The lowest band of a two-dimensional electron in a stepped magnetic field

H = −∂²/∂x² + (−i∂/∂y − A(x))² acts in the continuum plane. The field B = A′ is 1 for x < 0, 0.5 for 0 < x < 0.5 and 1 for x > 0.5, and A(0) = 0. Enclose E, the bottom of the spectrum.

Bounds are rounded outwards (lower ones down, upper ones up), and the least values of G and the parabolas' minima are rounded down. Gaps come from the printed numbers.

Here A = x, ½x and x − 0.25 in turn. For ψ = e^(iky)f(x), the potential for f is (A − k)², with lowest level E(k). The commutator of the two velocities gives H ≥ B ≥ 0.5. Keeping some kinetic energy, H ≥ −0.0975∂²/∂x² + 0.95B, a potential with steps 0.95, 0.475 and 0.95 whose spectrum starts above 0.845.

From above, take f = 4 − x² on −2 < x < 2, and 0 elsewhere.
x | ∫f² | ∫f′² | ∫Af² | ∫A²f²
−2 to 0 | 256/15 | 32/3 | −32/3 | 1024/105
0 to 0.5 | 3683/480 | 1/6 | 721/768 | 8303/53760
0.5 to 2 | 1503/160 | 21/2 | 2061/320 | 95463/17920
The best k is ⟨A⟩ ≈ −0.0963, with energy 0.62500 + 0.44631 − 0.00927, so E ≤ 1.063.

At k = 0.1, for any continuous F, expanding ∫(f′ + Ff)² ≥ 0 bounds E(k) by the least of G = F′ − F² + (A − 0.1)².
x | F | G | least
below −1 | −0.22 + 0.9x | 0.8616 + 0.196x + 0.19x² | 0.855
−1 to −0.75 | −0.2 + 0.92x | 0.89 + 0.168x + 0.1536x² | 0.850
−0.75 to −0.5 | −0.2 + 0.92x | 0.89 + 0.168x + 0.1536x² | 0.844
−0.5 to −0.25 | −0.2 + 0.92x | 0.89 + 0.168x + 0.1536x² | 0.844
−0.25 to 0 | −0.2 + 0.92x | 0.89 + 0.168x + 0.1536x² | 0.857
0 to 0.25 | −0.2 + 0.88x | 0.85 + 0.252x − 0.5244x² | 0.850
0.25 to 0.5 | −0.2 + 0.88x | 0.85 + 0.252x − 0.5244x² | 0.844
0.5 to 0.75 | −0.22 + 0.92x | 0.9941 − 0.2952x + 0.1536x² | 0.859
0.75 to 1 | −0.22 + 0.92x | 0.9941 − 0.2952x + 0.1536x² | 0.852
1 to 1.25 | −0.22 + 0.92x | 0.9941 − 0.2952x + 0.1536x² | 0.852
1.25 to 1.5 | −0.22 + 0.92x | 0.9941 − 0.2952x + 0.1536x² | 0.865
above 1.5 | −0.19 + 0.9x | 0.9864 − 0.358x + 0.19x² | 0.876
So E(0.1) ≥ 0.844, against an uncertified estimate of 0.872. That is weaker than the commutator bound.

Outside −2.5 ≤ k ≤ 2.75, |A − k| ≥ 2.5 for 0 ≤ x ≤ 0.5. Any zero of A − k then has 2.5 magnetic lengths of uniform field on each side. Cut out with Neumann ends, that oscillator starts above 0.98|B|, and the potential is higher everywhere else, so E(k) ≥ 0.98. In between, E(k) − k² is a minimum of functions linear in k, so it's concave and lies above its chords. Fine step potentials bound E(k) at each node:
k | E(k) ≥ | parabola below E back to the last node (rounded) | its minimum
−2.5 | 0.999 | – | –
−1.8 | 0.997 | k² + 4.2971k + 5.4919 | 0.875 at −2.15
−1.2 | 0.979 | k² + 2.9700k + 3.1030 | 0.897 at −1.49
−0.6 | 0.925 | k² + 1.7100k + 1.5910 | 0.859 at −0.86
−0.3 | 0.893 | k² + 0.7933k + 1.0410 | 0.883 at −0.40
−0.12 | 0.879 | k² + 0.3422k + 0.9057 | 0.876 at −0.17
0 | 0.873 | k² + 0.0700k + 0.8730 | 0.871 at −0.04
0.15 | 0.871 | k² − 0.1633k + 0.8730 | 0.866 at 0.08
0.3 | 0.875 | k² − 0.4233k + 0.9120 | 0.867 at 0.21
0.5 | 0.888 | k² − 0.7350k + 1.0055 | 0.870 at 0.37
0.7 | 0.908 | k² − 1.1000k + 1.1880 | 0.885 at 0.55
1 | 0.942 | k² − 1.5867k + 1.5287 | 0.899 at 0.79
1.4 | 0.976 | k² − 2.3150k + 2.2570 | 0.917 at 1.16
2.1 | 0.997 | k² − 3.4700k + 3.8740 | 0.863 at 1.74
2.75 | 0.999 | k² − 4.8469k + 6.7655 | 0.892 at 2.42
The weakest stretch, −1.2 to −0.6, gives E ≥ 0.859.

Finite elements at k = 0.125 give E ≤ 0.87186. Adding nodes where the bound is weakest, with each E(k) bounded to five places:
nodes | weakest k | lower | gap/max abs(B) | seconds
2 | 0.13 | −5.9 | 6.8 | 1
4 | −1.22 | −0.7 | 1.6 | 2
7 | −0.56 | 0.56 | 0.31 | 3
11 | 1.00 | 0.817 | 0.055 | 4
16 | 1.73 | 0.8645 | 0.0074 | 5
22 | 0.17 | 0.87134 | 5.2e-4 | 7
26 | 0.13 | 0.87174 | 1.2e-4 | 8
With 26 nodes, the parabolas stay above the unrounded upper bound outside [0.08, 0.17], so any minimizing k lies there.

At k = 0.125, ⟨x⟩ ≈ 0.25, ⟨(A − k)²⟩ ≈ 0.407 and E″ ≈ 0.26, and the regions hold 0.3676, 0.2648 and 0.3676 of the state (uncertified). The band dips at least 0.128 below the bulk Landau level 1.